Magnetization curves of an Ising model on the oblique lattice, with J₁, J₂, J₃ and J₅′

The infinite oblique lattice consists of the integer points (x, y), with metric R² = 3x² + 2xy + 4y². Each site has a spin σ = ±1, and H = Σ J σᵢσⱼ, counting each pair once, with couplings labelled by symmetry class.

class | R² | example | pairs per site
1 | 3 | (0,0) to (1,0) | 1
2 | 4 | (0,0) to (0,1) | 1
3 | 5 | (1,0) to (0,1) | 1
5′ | 12 | (0,0) to (2,0), a site at its midpoint | 1

Bound the least energy per site E₀ at each magnetization M from 0 to 1, for (J₁, J₂, J₃, J₅′) = (4, 2, 3, 1), (10, −8, −5, 1), (5, 1, −2, 1) and (20, 8, 2, −1).

With spatial averages M = ⟨σ⟩ and C = ⟨σᵢσⱼ⟩, the energy per site is E = J₁C₁ + J₂C₂ + J₃C₃ + J₅′C₅′. An inequality that holds in every state of a small cluster can be averaged over all the cluster's symmetry images. That makes it a linear constraint on these moments in any configuration, periodic or not. Below, a, b, c, … are the values on a cluster's sites, in order, and brackets give the classes of their pairs. Coexisting domains of two structures attain the chord between their points (M, E). Kanamori's method proves a chord to be E₀ by writing E minus the chord as a sum of nonnegative terms.

For (4, 2, 3, 1), E = 4C₁ + 2C₂ + 3C₃ + C₅′. A search of periodic cells suggests these structures, with moments (M, C₁, C₂, C₃, C₅′):
I: σ = −1 only where x ≡ 0 mod 2 (2-site cell); (0, −1, 1, −1, 1); E = −4
II: σ = −1 only where x − y ≡ 0 mod 3 (3-site cell); (1/3, −1/3, −1/3, −1/3, −1/3); E = −10/3
III: σ = +1 everywhere; (1, 1, 1, 1, 1); E = 10

On the pair a (1,0), b (0,1) [in class 3], L₁ = ⟨(1−a)(1−b)⟩ = 1 − 2M + C₃ ≥ 0.
On the triangle a (0,0), b (1,0), c (0,1) [ab in class 1; ac in 2; bc in 3], ⟨(a+b+c)²⟩ = 3 + 2C₁ + 2C₂ + 2C₃ ≥ 1, as the sum is odd, so L₂ = 1 + C₁ + C₂ + C₃ ≥ 0.
On (0,0), (1,0), (2,0) [ab, bc in 1; ac in 5′], (a+b+c)² ≥ 1 gives L₃ = 1 + 2C₁ + C₅′ ≥ 0.
Chord I–II is exact, as E − (2M − 4) = L₁ + 2L₂ + L₃ ≥ 0.
On (0,0), (2,0) [in class 5′], L₄ = ⟨(1−a)(1−b)⟩ = 1 − 2M + C₅′ ≥ 0.
On (0,0), (0,1) [in class 2], L₅ = ⟨(1−a)(1−b)⟩ = 1 − 2M + C₂ ≥ 0.
On (0,0), (1,0) [in class 1], L₆ = ⟨(1−a)(1−b)⟩ = 1 − 2M + C₁ ≥ 0.
Chord II–III is exact, as E − (20M − 10) = 3L₁ + L₄ + 2L₅ + 4L₆ ≥ 0.

So in a field, with energy E − hM, M = 0 for 0 < h < 2, M = 1/3 for 2 < h < 20 and M = 1 for h > 20. A linear program at fixed M also bounds E₀, starting from the range that the one-site moment leaves each term alone (Fréchet's inequalities). The table gives its bound at the M of I and II as larger clusters are admitted, and the worst gap there, relative to the 40/9 by which II beats a random arrangement with the same M, which has E = 10/9.

M | 0 | 1/3 | gap
each term alone (Fréchet) | −10 | −10/3 | 135%
plus L on ≤ 3 sites | −4 | −10/3 | 0

For (10, −8, −5, 1), E = 10C₁ − 8C₂ − 5C₃ + C₅′. The candidates are:
I: M = 0, E = −12
IV: σ = −1 only where x ≡ 0 mod 3 (3-site cell); (1/3, −1/3, 1, −1/3, −1/3); E = −10
III: M = 1, E = −2

On the sites of L₂, (a+b−c)² ≥ 1 gives L₇ = 1 + C₁ − C₂ − C₃ ≥ 0.
Chord I–IV is exact, as E − (6M − 12) = L₃ + 3L₆ + 5L₇ + 3(1 − C₂) ≥ 0.
Chord IV–III is exact, as E − (12M − 14) = L₄ + 5L₆ + 5L₇ + 3(1 − C₂) ≥ 0.
So M = 0 for 0 < h < 6, M = 1/3 for 6 < h < 12 and M = 1 for h > 12. At M = 0 the linear program's bound, with Fréchet's inequalities always kept, drops from −12 to −14 without L₃ and −22 without L₇. No other single L matters there.

For (5, 1, −2, 1), E = 5C₁ + C₂ − 2C₃ + C₅′. The candidates are:
V: σ = −1 only where x + y ≡ 0 mod 2 (2-site cell); (0, −1, −1, 1, 1); E = −7
VI: σ = −1 only where x + y ≡ 0 mod 3 (3-site cell); (1/3, −1/3, −1/3, 1, −1/3); E = −13/3
III: M = 1, E = 5

Chord V–VI is exact, as E − (8M − 7) = L₃ + L₅ + 3L₆ + 2(1 − C₃) ≥ 0.
Chord VI–III is exact, as E − (14M − 9) = L₄ + L₅ + 5L₆ + 2(1 − C₃) ≥ 0.
So M = 0 for 0 < h < 8, M = 1/3 for 8 < h < 14 and M = 1 for h > 14. At M = 0 the linear program's bound drops from −7 to −9 without L₃. No other single L matters there.

For (20, 8, 2, −1), E = 20C₁ + 8C₂ + 2C₃ − C₅′. The candidates are:
V: M = 0, E = −27
VII: σ = −1 only where 2x + y ≡ 0 mod 4 (4-site cell); (1/2, 0, 0, 0, 1); E = −1
III: M = 1, E = 29

On a (0,0), b (1,0), c (2,0), d (0,1), e (1,1), add these lines, whose means follow the arrows:
  −(b + c + d + e) → −4M
  bc + de → 2C₁
  ad + be → 2C₂
  bd + ce → 2C₃
  −ac → −C₅′
Over 2⁵ states the least sum is −3, so L₈ = 3 − 4M + 2C₁ + 2C₂ + 2C₃ − C₅′ ≥ 0.
Chord V–VII is exact, as E − (52M − 27) = 6L₅ + 18L₆ + L₈ ≥ 0.
Chord VII–III is exact, as E − (60M − 31) = 2L₁ + 8L₅ + 20L₆ + (1 − C₅′) ≥ 0.
So M = 0 for 0 < h < 52, M = 1/2 for 52 < h < 60 and M = 1 for h > 60.

The searches whose results were kept took 0.03 s, with candidate clusters and inequalities already listed.